14 spin-polarized electrons on Haldane's sphere at 2l = 26 with Coulomb repulsion

N = 14 spin-polarized electrons share the 27 orbitals of one Landau level on a sphere, a finite shell with l = 13. That is the value 2l = 2 N − 2 of the composite-fermion liquid ν = 1/2 state. With n_m the number of pairs of angular momentum 2l − m (m odd), and Haldane's pseudopotentials V_m as coefficients,
H = 0.4633 n₁ + 0.2953 n₃ + 0.2373 n₅ + 0.2063 n₇ + 0.1868 n₉ + 0.1733 n₁₁ + 0.1636 n₁₃ + 0.1565 n₁₅ + 0.1511 n₁₇ + 0.1472 n₁₉ + 0.1444 n₂₁ + 0.1425 n₂₃ + 0.1415 n₂₅.
These are the rounded values for 1/r (in units of e²/εℓ) in the n = 0 Landau level, with r the chord in magnetic lengths ℓ and radius √13. There is no neutralizing background. Bound the ground-state energy E.

Bounds are rounded outwards (lower ones down, upper ones up), and the certificate's constant down. Gaps come from the printed numbers.

The 13 numbers n_m ≥ 0 sum to 91. Spread evenly over the pair states they give 21.719, the mean energy of all 2.0×10⁷ states. The occupations 100011111100000001111110001 of the L_z orbitals give E ≤ 20.809. An unrestricted determinant (0.4 s) gives E ≤ 20.695. The best vector in 381,676 occupation states (79 s) gives E ≤ 20.405. Gaps to the best upper bound are given as shares of the 1.314 gained below that mean.

Minimizing ⟨H⟩ over mean n_m, under conditions that every state obeys, bounds E from below. The rank-k density multipole has the square G_k = 14 + 2 Σ R_k(m) n_m ≥ 0, where the 6j symbol in R_k(m) = 27(−1)^m{13 13 26−m; 13 13 k} makes it a polynomial in x = (26 − m)(27 − m)/364 − 1: R₁ = x, R₂ = (1092 x² + 3 x − 364)/725. The 13 holes form h_m = n_m − (1/27) w_m ≥ 0 pairs in a channel of w_m states, so n₁ ≥ 17/9, n₃ ≥ 47/27, n₅ ≥ 43/27 and so on.
With G₁ alone, the minimum 17.718 has n₇ ≈ 36.89 and n₉ ≈ 54.11, where R₁ ≈ 0.044, −0.159 and G₁ = 0. Dually, with rounded multipliers, every V_m ≥ 0.2020 + 0.0959 R₁, and Σ R_k n_m ≥ −7, so E ≥ 91·0.2020 − 7·0.0959 ≥ 17.710.
With G₁ and G₂ alone, the minimum 18.983 has n₅ ≈ 52.95, n₇ ≈ 15.98 and n₂₅ ≈ 22.08, where R₂ ≈ −0.392, −0.499, 0.984 and G₁ = G₂ = 0. Dually, again with rounded multipliers, every V_m ≥ 0.2207 + 0.1188 R₁ + 0.0395 R₂, so E ≥ 91·0.2207 − 7·0.1583 ≥ 18.975.
With G₁, …, G₃ alone, the minimum 19.721 has n₃ ≈ 25.81, n₅ ≈ 23.57, n₁₅ ≈ 40.35 and n₁₇ ≈ 1.28, where R₃ ≈ −0.433, −0.364, 0.314, 0.068 and G₁ = G₂ = G₃ = 0.
With G₁, …, G₄ alone, the minimum 19.866 has n₃ ≈ 35.53, n₅ ≈ 3.04, n₁₁ ≈ 28.59, n₁₃ ≈ 14.74 and n₂₅ ≈ 9.10, where R₄ ≈ −0.338, 0.111, 0.010, −0.285, 0.945 and G₁ = G₂ = G₃ = G₄ = 0.
Each row gives the bound, and the multipole that its minimum violates most, both from unrounded n_m.
conditions | E ≥ | gap | worst multipole | time
G_k, k ≤ 1 | 17.718 | 204% | G₂ = −73 | <1 ms
G_k, k ≤ 2 | 18.983 | 108% | G₃ = −70 | <1 ms
G_k, k ≤ 3 | 19.721 | 52% | G₄ = −34 | 2 ms
G_k, k ≤ 4 | 19.866 | 41% | G₁₁ = −30 | 2 ms
G_k, k ≤ 5 | 19.958 | 34% | G₁₁ = −13 | 3 ms
G_k, k ≤ 6 | 19.958 | 34% | G₁₁ = −13 | 3 ms
G_k, k ≤ 8 | 19.958 | 34% | G₁₁ = −13 | 4 ms
G_k, k ≤ 10 | 19.961 | 34% | G₁₁ = −11 | 6 ms
G_k, k ≤ 12 | 19.999 | 31% | G₁₃ = −10 | 9 ms
G_k, k ≤ 16 | 20.026 | 29% | G₂₂ = −3.4 | 20 ms
G_k, k ≤ 20 | 20.026 | 29% | G₂₂ = −3.4 | 20 ms
G_k, k ≤ 26 | 20.027 | 29% | all ≥ 0 | 20 ms
all G_k, holes | 20.028 | 29% | all ≥ 0 | 30 ms
Onsager's choice, subtracting the potential's own multipole expansion, gives 18.196 (gap 168%).

A rounded certificate for the full linear program subtracts
0.0994 G₁ + 0.0658 G₂ + 0.0351 G₃ + 0.0131 G₄ + 0.0023 G₅ + 0.0017 G₁₀ + 0.0055 G₁₁ + 0.0079 G₁₂ + 0.0067 G₁₃ + 0.0032 G₁₄ + 0.0005 G₂₂ + 0.0009 h₁₉
from H, leaving the constant −3.37630 and pair energies ≥ 0.25705. So E ≥ 91·0.25705 − 3.37630 ≥ 20.015. The best trial state's excess of 0.390 over that sits, by unrounded values, in G₃ (22%), G₄ (19%), G₂ (16%), G₁₂ (8%), G₁₃ (7%) and G₅ (6%), with the other 22% in smaller terms. The unrounded certificate, which isn't printed, proves the stronger 20.028.

For cubic O, O†O + OO† has no three-body part, so it constrains the n_m too. Its positivity for O = a†a†a† (T1: 35 blocks up to 5×5, 50 ms) gives 20.228 (gap 13%). Adding O = a†a†a (T2: 39 blocks up to 13×13, 0.2 s) gives 20.316 (gap 6.8%). In all, 20.316 ≤ E ≤ 20.405, with the lower bound from the run with T2, whose own certificate isn't printed.

The mean n_m for m ≤ 19 at each optimum, and the structure factor from all the unrounded n_m (uncertified):
m | x | spread evenly | linear program | + T1, T2 | best trial
1 | 0.79 | 13.22 | 2.45 | 5.59 | 6.39
3 | 0.52 | 12.19 | 26.96 | 19.67 | 18.17
5 | 0.27 | 11.15 | 9.74 | 11.56 | 11.15
7 | 0.04 | 10.11 | 1.62 | 6.88 | 8.53
9 | −0.16 | 9.07 | 8.01 | 8.36 | 9.36
11 | −0.34 | 8.04 | 12.37 | 10.13 | 9.26
13 | −0.50 | 7.00 | 14.70 | 9.20 | 7.67
15 | −0.64 | 5.96 | 4.51 | 6.41 | 5.95
17 | −0.75 | 4.93 | 1.11 | 3.90 | 4.73
19 | −0.85 | 3.89 | 0.56 | 2.81 | 3.89
G_k/14 for k = 1, …, 12, linear program: 0, 0, 0, 0, 0, 3.20, 1.67, 0.70, 0.79, 0, 0, 0.
+ T1, T2: 0.00, 0.05, 0.14, 0.30, 0.62, 1.87, 1.14, 0.82, 0.58, 0.40, 0.27, 0.22.
Best trial: 0.01, 0.07, 0.17, 0.41, 0.78, 1.36, 1.23, 0.80, 0.56, 0.41, 0.31, 0.28.

Adding ⟨H⟩ ≤ 20.405 and extremizing each quantity proves that every ground state has 5.54 ≤ ⟨n₁⟩ ≤ 6.99, 15.70 ≤ ⟨n₃⟩ ≤ 20.48, 8.61 ≤ ⟨G₆⟩ ≤ 31.06 and G₁ ≤ 0.938. As L(L + 1) = 182 G₁, its angular momentum is L ≤ 12, out of a possible 91.